Free energy of the spin-½ transverse-field Ising ferromagnet on the medial bow-tie lattice at T = 3

The infinite medial bow-tie lattice has sites A to E in each cell (x,y). The bonds are A–B, A–C, A–D(0,−1), A–E(0,−1), B–C, B–C(−1,0), B–D, C–E, D–E, D–E(−1,0) and their translates, where a bare letter means cell 0. Each site has Pauli matrices X, Y, Z, and H is the sum of −XᵢXⱼ over bonds and −Zᵢ over sites. Bound f = −T ln tr e^(−H/T) per site.

Bounds are rounded outwards (lower ones down, upper ones up). Gaps and their scale Δ come from the printed numbers, and Δ is rounded up.

Cover the lattice with copies of a tile of N sites. The product of their Gibbs states gives Nf ≤ −T ln tr e^(−H_tile/T) + ⟨cut bonds⟩ (Gibbs–Bogoliubov). For a lower bound, put bonds related by H's symmetries in one class, and divide each coupling in the tile by the share of its class that the tiles keep. H is then the mean of that tiling's symmetric images, and as f is concave in H, Nf is at least the scaled tile's free energy.

The tile 1 = A, 2 = B, 3 = C, 4 = D, 5 = E has the trace e^(2.40) + e^(2.34) + e^(1.40) + e^(1.38) + e^(1.11) + … ≈ 59.50, and the cut bonds average zero, so f ≤ −2.4515. It lacks a class of bond, and so gives no lower bound.

These are the bounds from the most compact tiles found, with times that leave out that search.
N | bonds kept | f ≥ | f ≤ | time
5 | 6 of 10 | – | −2.4515 | <0.01 s
10 | 14 of 20 | −2.7982 | −2.4858 | 0.5 s

Now order the sites by y, then x, then letter. Give each a shield, a few earlier sites, and let h be its bonds to earlier sites plus its field. By strong subadditivity, f is at least the mean over sites of ⟨h⟩ − T[S(site and shield) − S(shield)]. Each term alone is at least −T ln λmax(R), where R is e^(−h/T) traced over the site.
A has the earlier neighbours E(0,−1), D(0,−1), and R has eigenvalues 2.112 (×2), 2.582 (×2). Its shield then grows by C(−1,0), E(−1,0).
B has the earlier neighbours A, C(−1,0), and R has eigenvalues 2.112 (×2), 2.582 (×2). Its shield then grows by E(−1,0), D(1,−1).
C has the earlier neighbours B, A, and R has eigenvalues 2.112 (×2), 2.582 (×2). Its shield then grows by D(1,−1), E(1,−1).
D has the earlier neighbours B, E(−1,0), and R has eigenvalues 2.112 (×2), 2.582 (×2). Its shield then grows by C, D(−1,0).
E has the earlier neighbours D, C, and R has eigenvalues 2.112 (×2), 2.582 (×2). Its shield then grows by D(1,−1), E(1,−1).
So −(3/5) ln(2.582 × 2.582 × 2.582 × 2.582 × 2.582) gives f ≥ −2.85. The Markov entropy decomposition instead minimizes that mean over density matrices that agree wherever their images under H's symmetries overlap, with shields grown to k sites. Its gap to the best tiling's f ≤ −2.4858 is given relative to Δ = 0.554, the most that the best lower bound lets f lie below −T ln 2.
k | unknown averages | f ≥ | gap/Δ | time
2 | 49 | −2.7527 | 48% | 0.2 s
3 | 221 | −2.6621 | 32% | 0.3 s
4 | 1075 | −2.6325 | 26% | 3 s

These are some uncertified averages in the density matrices that attain those bounds, with a dash where none of them holds the sites.
average | k = 2 | k = 3 | k = 4
⟨XX⟩ on A, B | 0.520 | 0.485 | 0.449
⟨XX⟩ on B, C | 0.527 | 0.484 | 0.462
⟨XX⟩ on B, C(−1,0) | 0.524 | 0.468 | 0.440
⟨XX⟩ on B, D | 0.526 | 0.449 | 0.426
⟨Z⟩ on A | 0.248 | 0.253 | 0.264
⟨Z⟩ on B | 0.240 | 0.254 | 0.260
⟨XX⟩ on A, C(−1,0) | 0.941 | 0.478 | 0.321
⟨XX⟩ on E(0,−1), C(−1,0) | – | 0.931 | 0.435
⟨XX⟩ on D(0,−1), C(−1,0) | – | 0.475 | 0.274

With translations as the only lattice symmetry, k = 3 gives −2.6679. For comparison, the high-temperature series −T ln 2 − (3/2)T⁻¹ − (2/5)T⁻² + (31/60)T⁻³ is no bound. It is set beside the bounds on f here.
T | k = 3 ≥ | tiles ≤ | series
12 | −8.450 | −8.418 | −8.445
6 | −4.435 | −4.362 | −4.418
3 | −2.663 | −2.485 | −2.605
3/2 | −2.163 | −1.794 | −2.064
3/4 | −2.127 | −1.648 | −2.006